A gap from dropping squares of the density: the π and unpaired electrons of CH₂=CH···F···SH with F 2.53 Å from C2 and 1.72 Å from S

The reacting complex CH₂=CH···F···SH, with F 2.53 Å from C2 and 1.72 Å from S, in a straight line. Bond lengths in Å: C2–C3 1.32. We keep 7 electrons in 5 atom-centred combinations of ROHF/6-31G orbitals of the doublet, and freeze the other 34. They are 1 = p(F), 2 = p(S), 3 = p(C2), 4 = p(C3), 5 = sp(C2).
H = Σ h_pq E_pq + ½ Σ (pq|rs) (E_pq E_rs − δ_qr E_ps), where E_pq = a†_p↑ a_q↑ + a†_p↓ a_q↓. It is defined by these rounded integrals, in millihartree, with h_pq = h_qp and (pq|rs) = (qp|rs) = (rs|pq). Any others are small, and are set to zero.
h11 = −2680, h22 = −1814, h33 = −1806, h44 = −1487, h55 = −1939, h12 = −55, h13 = −1, h23 = 1, h34 = −132
(11|11) = 910, (11|22) = 273, (11|33) = 203, (11|44) = 151, (11|55) = 240, (22|22) = 483, (22|33) = 121, (22|44) = 102, (22|55) = 134, (33|33) = 614, (33|44) = 330, (33|55) = 529, (44|44) = 607, (44|55) = 305, (55|55) = 601
(12|12) = 1, (15|15) = 1, (34|34) = 6, (35|35) = 45, (45|45) = 2
(11|12) = −9, (11|13) = −5, (11|34) = −1, (22|12) = −1, (22|13) = −1, (33|13) = −1, (33|23) = 1, (33|34) = −13, (44|34) = −13, (55|12) = −1, (55|34) = −14
(35|45) = −4

The aim is a proved window on the lowest doublet level of one symmetry, with a gap that comes from an operator below H whose levels can be written down. The exact low levels and their states were computed first, by diagonalization. No proof relies on them, but they were used to pose the problem, and help to choose the symmetry, where to start, which bounds to try or keep and when to stop. A ket such as |22udu⟩ is the normalized, spin-adapted configuration with those occupations n1, n2, …, where u and d are single electrons that raise and lower the running spin by ½ (Condon–Shortley phases, creators in orbital order). Numbers are shown rounded, so 0.00 need not be exactly zero, and bounds are rounded outwards. Any number whose inputs aren't all shown comes from unrounded values, and a list of the lowest or largest may stop within a tie.

Setting up
Every term of H conserves the parity of n5. E₁ ≤ E₂ ≤ … are the levels of H on the 16 doublet configurations of 7 electrons with n5 odd.
Measure energies from ⟨22udu|H|22udu⟩ = −8689.5. The mean field of |22udu⟩, F_pq = h_pq + Σ_r n_r [(pq|rr) − ½(pr|rq)], has F11 = −631.5, F22 = −429, F33 = −17.5, F44 = −46.5, F55 = −81, F12 = −66, F13 = −8.5 and F34 = −159, with the rest at most 1.5 in size.
The lowest diagonal energies:
  |22udu⟩ at 0
  ⟨22uud|H|22uud⟩ = −2(34|34) + (35|35) + (45|45) = −2·6 + 45 + 2 = 35
  ⟨2202u|H|2202u⟩ = F44 − F33 + ½(33|33) + ½(44|44) − (33|44) − (34|34) = −46.5 + 17.5 + ½·614 + ½·607 − 330 − 6 = 245.5 (p(C2) → p(C3))
  ⟨2220u|H|2220u⟩ = F33 − F44 + ½(33|33) + ½(44|44) − (33|44) − (34|34) = −17.5 + 46.5 + ½·614 + ½·607 − 330 − 6 = 303.5 (p(C3) → p(C2))
  |2ud2u⟩ at 575, |2u2du⟩ at 588.5

A trial state for E₁
Let ψ be the normalized lowest state in a trial space of selected configurations, with the mean μ (an upper bound), the residual r = (H − μ)ψ and the variance σ² = |r|². Select |22udu⟩. Then μ = 0.0 and σ² = 103000. Adding a configuration f, with residual r and Δ = H_ff − μ, should lower μ by the second-order gain √(Δ²/4 + r²) − Δ/2 ≈ r²/Δ. Each addition cancels its share of σ², but brings new residuals.
Candidates to add:
  |2220u⟩: r = −225, Δ = 303.5, gain 120, share 49%
  |22uud⟩: r = 37.2, Δ = 35, gain 24, share 1%
  |2202u⟩: r = −224.9, Δ = 245.5, gain 133, share 49%
Add |2220u⟩ and |2202u⟩, the best two of these for μ. Then μ = −207.8 and σ² = 1040. If the first level is E and the second is at least β > μ, then ⟨(H − E)(H − β)⟩ ≥ 0 gives Temple's bound E ≥ μ − σ²/(β − μ), whose last term is the loss.

Dropping every square
For any occupations ν, put ρ_pp = n_p − ν_p and, for p < q, ρ_pq = E_pq + E_qp. With a and b running over these pairs, H = c + Σ u_a ρ_a + W, where W = ½ Σ (a|b) ρ_a ρ_b and u_pq = h_pq + Σ_r [ν_r (pq|rr) − ½(pr|rq)]. Any part of W with a positive definite matrix is a sum of squares and can be dropped, as in Onsager's argument.
Take ν from |22udu⟩, so that u_pq = F_pq + ½ Σ_r (ν_r − 1)(pr|rq):
  u11 = −631.5 + ½(910 + 1) = −176
  u22 = −429 + ½(1 + 483) = −187
  u55 = −81 + ½(1) = −80.5
  u33 = −17.5, u44 = −46.5, u12 = −71, u13 = −11, u23 = 1.5, u34 = −159
There W has the mean ½ Σ (pq|pq)⟨ρ_pq²⟩ = ½ + 2·6 + ½·45 + ½·2 = 36, so c = −36. The rounded matrix (a|b) is positive definite, by an exact check, once 0.5 is added to each (pq|pq) with p < q. As ρ_pq² ≤ 4, this shows that W ≥ −½·0.5·4·10 = −10. That leaves the one-electron operator 824.5 + Σ u_pq E_pq. Rotating the orbitals within each symmetry to diagonalize u turns its diagonal into −191.8, −253.1, 127.9, −110.0 and −80.5. The lowest fillings in this sector:
  22021, one doublet: 824.5 − 2·191.8 − 2·253.1 − 2·110.0 − 80.5 = −365.8
  22111, two doublets: −365.8 + 127.9 + 110.0 = −127.9
  12121, two doublets: −365.8 + 191.8 + 127.9 = −46.1
So E₁ ≥ −366 and E₂ ≥ −128. With β = −128, E₁ ≥ −207.8 − 1040/79.8 = −220.9.

Keeping the Coulomb terms
For a diagonal bound, keep back C = ½κ Σ (pp|qq) ρ_pp ρ_qq − ½η Σ ρ_pp² from W, and borrow ½ε ρ_pq² for each p < q, with ε large enough that the rest is positive definite given Σ ρ_pp = 0. Since ρ_pq is at most m = 2 − |n_p + n_q − 2| in size, H is at least the diagonal B = c + Σ u_pp ρ_pp + C − Σ |u_pq| m − ½ε Σ m². Scan 21 pairs of κ and η. With β for level 2 of B, these rows have the best pair and some others:
  κ = 0 and η = 0: ε = 0.5, β = −371
  κ = 0.5 and η = 0: ε = 0.5, β = −371
  κ = 0.8 and η = 0: ε = 0.5, β = −371
  κ = 1 and η = 5: ε = 42.5, β = −749
  κ = 1 and η = 10: ε = 19, β = −537.5
  κ = 1 and η = 20: ε = 7.5, β = −434
  κ = 1 and η = 40: ε = 2.5, β = −389
With κ = 0 and η = 0, an exact check allows ε = 0.5, and B is lowest in this sector for these occupations:
  22021, one doublet: −36 − 29 + 0 − 343 − 4 = −412
  22111, two doublets: −36 + 0 + 0 − 330.5 − 4.5 = −371
  22201, one doublet: −36 + 29 + 0 − 318 − 4 = −329
So E₁ ≥ −412 and E₂ ≥ −371. With β = −371, which isn't above μ, there's no bound yet.
Keeping squares within bonds was also tried, and gives β = −255 (computed), so it isn't used. Treating the lowest few configurations exactly was also tried, and gives β = −165 in the best try (computed), so it isn't used.

Improving the trial state for E₁
Candidates to add:
  |22uud⟩: r = 0.84·37 − 0.41·4.9 + 0.36·4.9 = 31, Δ = 243, gain 3.9, share 92%
  |u22du⟩: r = 0.837·9 = 7.53, Δ = 917, gain 0.062, share 5%
Add |22uud⟩, the best one of these for the window. Then μ = −211.72 and σ² = 81.3. So E₁ ≥ −211.7198 − 81.3/83.7 = −212.70. Instead, |u22du⟩ gives μ = −207.89, σ² = 998, E₁ ≥ −220.39.

Result
So E₁ lies in [−212.7, −211.71], a window of 0.99. Diagonalization gives E₁ = −211.831 and E₂ = 37 (computed).
Temple's loss with each β, for the states with σ² = 1040 and 81.3:
  no squares kept, β = −128: 13 and 0.97
  Coulomb terms, β = −371: no bound
  the exact E₂, β = 37: 4.2 and 0.33

A second case: the π and unpaired electrons of CH₂=CH···F···SH with F 3.51 Å from C2 and 1.66 Å from S

The reacting complex CH₂=CH···F···SH, with F 3.51 Å from C2 and 1.66 Å from S, in a straight line. Bond lengths in Å: C2–C3 1.32. We keep 7 electrons in 5 localized ROHF/6-31G orbitals of the doublet, and freeze the other 34. Filled in the mean field: 1 = p(F), 2 = p(S), 3 = π(C2–C3). Half filled: 4 = sp(C2). Empty: 5 = π*(C2–C3).
Now H has these integrals:
h11 = −2548, h22 = −1765, h33 = −1662, h44 = −1758, h55 = −1405, h12 = −65, h15 = 2, h35 = −138
(11|11) = 911, (11|22) = 280, (11|33) = 133, (11|44) = 166, (11|55) = 135, (22|22) = 483, (22|33) = 93, (22|44) = 107, (22|55) = 94, (33|33) = 450, (33|44) = 398, (33|55) = 464, (44|44) = 598, (44|55) = 435, (55|55) = 502
(12|12) = 1, (34|34) = 19, (35|35) = 140, (45|45) = 28
(11|12) = −9, (11|13) = −1, (11|15) = −2, (11|35) = 15, (22|35) = 7, (33|35) = −5, (44|35) = 110, (55|35) = 6
(34|45) = 21

The aim is a proved window on the lowest doublet level of one symmetry, with a gap that comes from an operator below H whose levels can be written down. Again the exact levels and states were used to pose the problem, and help to choose the symmetry, where to start, which bounds to try or keep and when to stop.

Setting up
Every term of H conserves the parity of n4. E₁ ≤ E₂ ≤ … are the levels of H on the 16 doublet configurations of 7 electrons with n4 odd.
Measure energies from ⟨222u0|H|222u0⟩ = −8519. The mean field of |222u0⟩ has F11 = −646, F22 = −430, F33 = −371.5, F44 = −136, F55 = 262 and F12 = −74, with the rest at most 1 in size.
The lowest diagonal energies:
  |222u0⟩ at 0
  ⟨22udu|H|22udu⟩ = F55 − F33 − (33|55) + 1.5(34|34) + ½(35|35) = 262 + 371.5 − 464 + 1.5·19 + ½·140 = 268 (π → π*)
  ⟨22uud|H|22uud⟩ = F55 − F33 − (33|55) − ½(34|34) + 1.5(35|35) + (45|45) = 262 + 371.5 − 464 − ½·19 + 1.5·140 + 28 = 398
  |2u2du⟩ at 598, |2u2ud⟩ at 626, |220u2⟩ at 643

A trial state for E₁
Select |222u0⟩. Then μ = 0.0 and σ² = 20300.
Candidates to add:
  |22udu⟩: r = 22, Δ = 268, gain 1.8, share 2%
  |220u2⟩ (π² → π*²): r = 140, Δ = 643, gain 29, share 97%
Add |220u2⟩, the best one of these for μ. Then μ = −29.16 and σ² = 933. Instead, |22udu⟩ gives μ = −1.8, σ² = 20600.

Dropping every square
Take ν from |222u0⟩, so that u_pq = F_pq + ½ Σ_r (ν_r − 1)(pr|rq):
  u11 = −646 + ½(911 + 1) = −190
  u22 = −430 + ½(1 + 483) = −188
  u33 = −371.5 + ½(450 − 140) = −216.5
  u44 = −136 + ½(19 − 28) = −140.5
  u55 = 262 + ½(140 − 502) = 81
  u12 = −78.5, u13 = −1.5, u15 = −1, u35 = −5
There W has the mean ½ Σ (pq|pq)⟨ρ_pq²⟩ = ½·19 + 140 + ½·28 = 163.5, so c = −163.5. The rounded matrix (a|b) is positive definite, by an exact check, once 0.5 is added to each (pq|pq) with p < q. As ρ_pq² ≤ 4, this shows that W ≥ −½·0.5·4·10 = −10. That leaves the one-electron operator 1156 + Σ u_pq E_pq. Rotating the orbitals within each symmetry to diagonalize u turns its diagonal into −216.6, −110.5, −267.5, −140.5 and 81.1. The lowest fillings in this sector:
  22210, one doublet: 1156 − 2·216.6 − 2·110.5 − 2·267.5 − 140.5 = −173.7
  21211, two doublets: −173.7 + 110.5 + 81.1 = 17.9
  12211, two doublets: −173.7 + 216.6 + 81.1 = 124.0
So E₁ ≥ −174 and E₂ ≥ 17. With β = 17, E₁ ≥ −29.16 − 933/46.2 = −49.4.

Keeping the Coulomb terms
Scan 21 pairs of κ and η. With β for level 2 of B, these rows have the best pair and some others:
  κ = 0 and η = 0: ε = 0.5, β = 16
  κ = 0.5 and η = 0: ε = 0.5, β = 123
  κ = 0.5 and η = 5: ε = 0.5, β = 118
  κ = 0.5 and η = 10: ε = 0.5, β = 113
  κ = 0.5 and η = 20: ε = 0.5, β = 103
  κ = 0.5 and η = 40: ε = 0.5, β = 83
  κ = 0.8 and η = 0: ε = 125, β = −994
With κ = 0.5 and η = 0, an exact check allows ε = 0.5, and B is lowest in this sector for these occupations:
  22210, one doublet: −163.5 + 0 + 0 − 12 − 4 = −179.5
  22111, two doublets: −163.5 + 297.5 + 6 − 12.5 − 4.5 = 123
  21211, two doublets: −163.5 + 269 + 199.25 − 84.5 − 4.5 = 215.75
So E₁ ≥ −180 and E₂ ≥ 123. With β = 123, E₁ ≥ −29.16 − 933/152 = −35.3.

Giving the squares back to the lowest configurations
On |222u0⟩, |22uud⟩ and |22udu⟩, B is −179.5, 123 and 123, whereas H_ff is 0, 398 and 268. On the rest, B ≥ 215. Of three such sets of lowest configurations that were tried, this one best combines a wide gap with a small matrix.
Let i and j run over a model space, and on the span of the other configurations let H be at least a diagonal matrix with entries b_f > e. Completing the square in their amplitudes folds them into the effective Hamiltonian M_ij = H_ij − Σ_f H_if H_fj/(b_f − e) (Löwdin's partitioning). As H − e has no more negative eigenvalues than M − e, and M falls as e rises, level k is at least the lesser of e and M's k-th eigenvalue.
Fold into |222u0⟩, |22uud⟩ and |22udu⟩, with b_f = B_f and e = 210. This e is a round value near the best one, which was found numerically. The largest terms:
  |220u2⟩: couplings 140, −1.2, −30; H_ff = 643, b_f − e = 228.5
  |u22ud⟩: couplings 0, 1, 0; H_ff = 801, b_f − e = 92
  |u22du⟩: couplings 0, 0, 1; H_ff = 773, b_f − e = 92
Then:
  M11 = 0 − 140²/228.5 = −86
  M22 = 398 − 1²/92 − 1.2²/228.5 = 398
  M33 = 268 − 30²/228.5 − 1²/92 = 264
  M13 = 22 + 140·30.4/228.5 = 41
  M12 = −13.5 + 140·1.2/228.5 = −13
M's lower triangle:
  |222u0⟩: −86
  |22uud⟩: −13, 398
  |22udu⟩: 41, 97, 264
Its eigenvalues are −92, 219 and 449. So E₂ ≥ 210. With β = 210, E₁ ≥ −29.1597 − 932.6/239.2 = −33.06.
Keeping squares within bonds was also tried, and gives β = −110 (computed), so it isn't used.

Improving the trial state for E₁
Candidates to add:
  |22uud⟩: r = −0.979·13.47 + 0.20·1.2 = −12.9, Δ = 427, gain 0.39, share 18%
  |22udu⟩: r = 0.979·22 + 0.204·30 = 27.7, Δ = 297, gain 2.6, share 82%
Add |22udu⟩, the best one of these for the window. Then μ = −31.72 and σ² = 476. So E₁ ≥ −31.72 − 476/242 = −33.69. Instead, |22uud⟩ gives μ = −29.55, σ² = 935, E₁ ≥ −33.46. From here, aim for a window of at most 1 on E₁.
The largest |r| are 22 on |22uud⟩, 0.29 on |u2du2⟩ and 0.092 on |u22du⟩. Add all above 20, which takes the trial space from three to four configurations. Then μ = −32.90675 and σ² = 0.0996. So E₁ ≥ −32.906745 − 0.0996/243 = −32.90716.

Result
So E₁ lies in [−32.90716, −32.90674], a window of 0.00042. Diagonalization gives E₁ = −32.906838 and E₂ = 219 (computed).
Temple's loss with each β, for the states with σ² = 933 and 0.0996:
  no squares kept, β = 17: 20 and 0.0020
  Coulomb terms, β = 123: 6.1 and 0.00064
  folding, β = 210: 3.9 and 0.00041
  the exact E₂, β = 219: 3.8 and 0.00040